Temple and Schur bounds for Cr₃V₂ as a triangular bipyramid

Sites 1, 2, 3 are Cr³⁺ (s = 3/2); sites 4, 5 are V⁴⁺ (s = 1/2). H = Σ J Sᵢ·Sⱼ over 9 bonds (model values, cm⁻¹):
J = 12 on 2–5, 3–4
J = 10 on 1–2, 1–3, 1–4, 1–5, 2–4, 3–5
J = 9 on 2–3
Bound E(S), the lowest energy of total spin S, and find the ground state's spin.

Bounds are rounded outwards (lower ones down, upper ones up), and the terms of Schur's sum are rounded up. Errors and differences come from the printed numbers.

With S(…) summing spins, H is H₀ = 10 S₁·S(4,5) + 9 S₂·S₃ + 10 S(1,4,5)·S(2,3) plus V = 2 S₂·S₅ + 2 S₃·S₄. If S(4,5), S(1,4,5) and S(2,3) have spins a, b and c, H₀ has Kambe's levels ε = −5 a(a+1) − 0.5 c(c+1) + 5 S(S+1) − 52.5. Piece by piece,
  2 S₂·S₅ ≥ −2×(1/2)×(3/2 + 1) = −2.5
  2 S₃·S₄ ≥ −2×(1/2)×(3/2 + 1) = −2.5
So V ≥ −2.5 − 2.5 = −5.

By Weyl, a sector's nth level is at least its nth ε − 5; ρ is this bound for n = 2. Its first Kambe state has ⟨H⟩ = η ≥ E, where each bond of V adds J × projection factors × the dot product of the groups it joins. V's squared elements w to other states follow from 6j symbols, and only nonzero ones are listed. Temple gives E ≥ η − Σw/(ρ − η) if η < ρ. The Schur complement gives E ≥ L if L < ρ and Σ w/(ε − 5 − L) ≤ η − L.

S = 1/2, 8 multiplets: (a, b, c) = (1, 5/2, 3) at ε = −64.75, (1, 3/2, 2) at −61.75, (1, 5/2, 2) at −61.75, (1, 1/2, 1) at −59.75, …
  η = −64.75 + 2×(1/2)×(1/5)×(−10) + 2×(1/2)×(1/5)×(−10) = −68.75, and ρ = −66.75.
  To (0, 3/2, 2) at −51.75: w = (2 + 2)²×21/80 = 4.2
  Temple: E ≥ −68.75 − 4.2/2 ≥ −70.850, worse than Weyl's −69.75.
  Schur: L = −69.091 works, as 4.2/12.341 ≤ 0.3404 ≤ 0.341.

S = 3/2, 13 multiplets: (a, b, c) = (1, 3/2, 3) at ε = −49.75, (1, 5/2, 3) at −49.75, (1, 1/2, 2) at −46.75, (1, 3/2, 2) at −46.75, …
  η = −49.75 + 2×(1/2)×(2/15)×(−6) + 2×(1/2)×(2/15)×(−6) = −51.35. The lowest ε is degenerate, so Weyl's E ≥ −54.75 stands.

Diagonalization certifies −69.00027 ≤ E(1/2) ≤ −69.00026. Errors from that upper end, relative to η − E ≈ −68.75 + 69.00026 = 0.25026, with Schur and Ritz keeping the lowest Kambe states exactly:
  Weyl: ≥ −69.75 (300%)
  Temple: ≥ −70.850 (739%)
  1 to 3 states: ≥ −69.091 (36%), ≤ −68.75 (100%)
  5 states: ≥ −69.104 (41%), ≤ −68.750 (100%)
  7 states: ≥ −69.00027 (<0.01%), ≤ −69.00026 (<0.01%)
Schur's bound holds at every size, but need not rise with it.
Second-order perturbation theory, −68.75 − 4.2/13 ≈ −69.073, is too low by 29% of η − E.

For other spins Weyl gives E(5/2) ≥ −29.75 from (1, 1/2, 3), E(7/2) ≥ 5.25 from (1, 1/2, 3), E(9/2) ≥ 50.25 from (1, 3/2, 3), and no less for the rest. So S = 1/2 is lowest, by between −54.75 + 69.00026 = 14.25026 and −51.35 + 69.00027 = 17.65027 cm⁻¹.